Rydberg blockade on a 10-site patch of the square lattice, at detuning Δ = 1

10 atoms sit on a square grid of spacing 1:
  1  2
  3  4
  5  6
  7  8
  9 10
A radius of 1.2 blockades 13 pairs: 1–2, 1–3, 2–4, 3–4, 3–5, 4–6, 5–6, 5–7, 6–8, 7–8, 7–9, 8–10, 9–10. No such pair may be doubly excited. In units of half the Rabi frequency, H = −Σ σˣᵢ − Δk on the allowed configurations, where k counts excited atoms and Δ = 1. Bound the lowest energy E₀.

Bounds, including those on Hψ/ψ, ⟨k⟩ and the cliques' levels, are rounded outwards (lower ones down, upper ones up). Widths come from the printed bounds.

Keeping the blockade only inside the cliques {1,3}, {2,4}, {5,7}, {6,8}, {9,10} enlarges the space, which can only lower the energy. Each clique is then a superatom whose drive grows as √size, with lowest level −(1 + √(1 + 4×2))/2 = −2, so E₀ ≥ −5×2 = −10.

Off-diagonal elements are ≤ 0, so E₀ ≥ min Hψ/ψ for any ψ > 0 (Barta). The N(k) configurations with k excitations leave at most F(k) atoms free to be excited. Take ψ = 1ᵏ. Then Hψ/ψ (last column) is lowest for an excited set that leaves the most free:
k | N | such a set | its free atoms | F | −k − k − F ≥
0 | 1 | {} | {1…10} | 10 | −10
1 | 10 | {1} | {4…10} | 7 | −9
2 | 32 | {1,4} | {5,7,8,9,10} | 5 | −9
3 | 38 | {1,4,5} | {8,9,10} | 3 | −9
4 | 16 | {1,4,5,8} | {9} | 1 | −9
5 | 2 | {1,4,5,8,9} | {} | 0 | −10
So this ψ gives E₀ ≥ −10.00. From above, ψ = 1.1ᵏ weights the rows by N×1.21ᵏ ≈ 1, 12.1, 46.9, 67.3, 34.3, 5.19. The unrounded weights give ⟨k⟩ ≥ 2.823, so E₀ ≤ −(1 + 2/1.1)⟨k⟩ ≤ −7.95.

Now let ψ be any function of k. Barta gives E₀ ≥ −9.08 if every ratio r(k) = ψ(k+1)/ψ(k) has F(k)r(k) ≤ 9.08 − k − k/r(k−1). Rounding each down:
  r(0) = 9.08/10 → 0.908
  r(1) = (9.08 − 1 − 1/0.908)/7 → 0.996
  r(2) = (9.08 − 2 − 2/0.996)/5 → 1.014
  r(3) = (9.08 − 3 − 3/1.014)/3 → 1.04
  r(4) = (9.08 − 4 − 4/1.04)/1 → 1.233
and finally 9.08 − 5 − 5/1.233 ≈ 0.025 ≥ 0. This is a tridiagonal eigenproblem with squared off-diagonals (k+1)F(k) = 10, 14, 15, 12, 5. Rayleigh's upper bound replaces F(k) by its mean (k+1)N(k+1)/N(k), giving 10, 2²×32/10 ≈ 12.8, 3²×38/32 ≈ 10.7, 4²×16/38 ≈ 6.74, 5²×2/16 ≈ 3.13.

Barta's and Rayleigh's bounds, each optimized separately, with parameters counted after symmetry and widths relative to the 3.274 that driving provably gains below −5:
  ψ(k), from the two tridiagonal eigenvalues (5 parameters): [−9.0763, −8.0353], 32%
  a factor per excited atom (3 parameters): [−10.0000, −7.9607], 62%
  × a function of k (7 parameters): [−9.0763, −8.0364], 32%
  × a factor per free atom (10 parameters): [−8.4776, −8.2143], 8.0%
  × pair factors at distance 2 in the blockade graph (13 parameters): [−8.4363, −8.2264], 6.4%
  eigenvector (all 99 configurations): [−8.2741, −8.2740]

Elsewhere ψ(k) gives [−2.17, −2.11] at Δ = −4, [−6.41, −5.69] at Δ = 0, [−12.60, −11.63] at Δ = 2 and [−100.26, −100.15] at Δ = 20. For large Δ the ends approach −5Δ − 5/Δ and −5Δ − 3.13/Δ.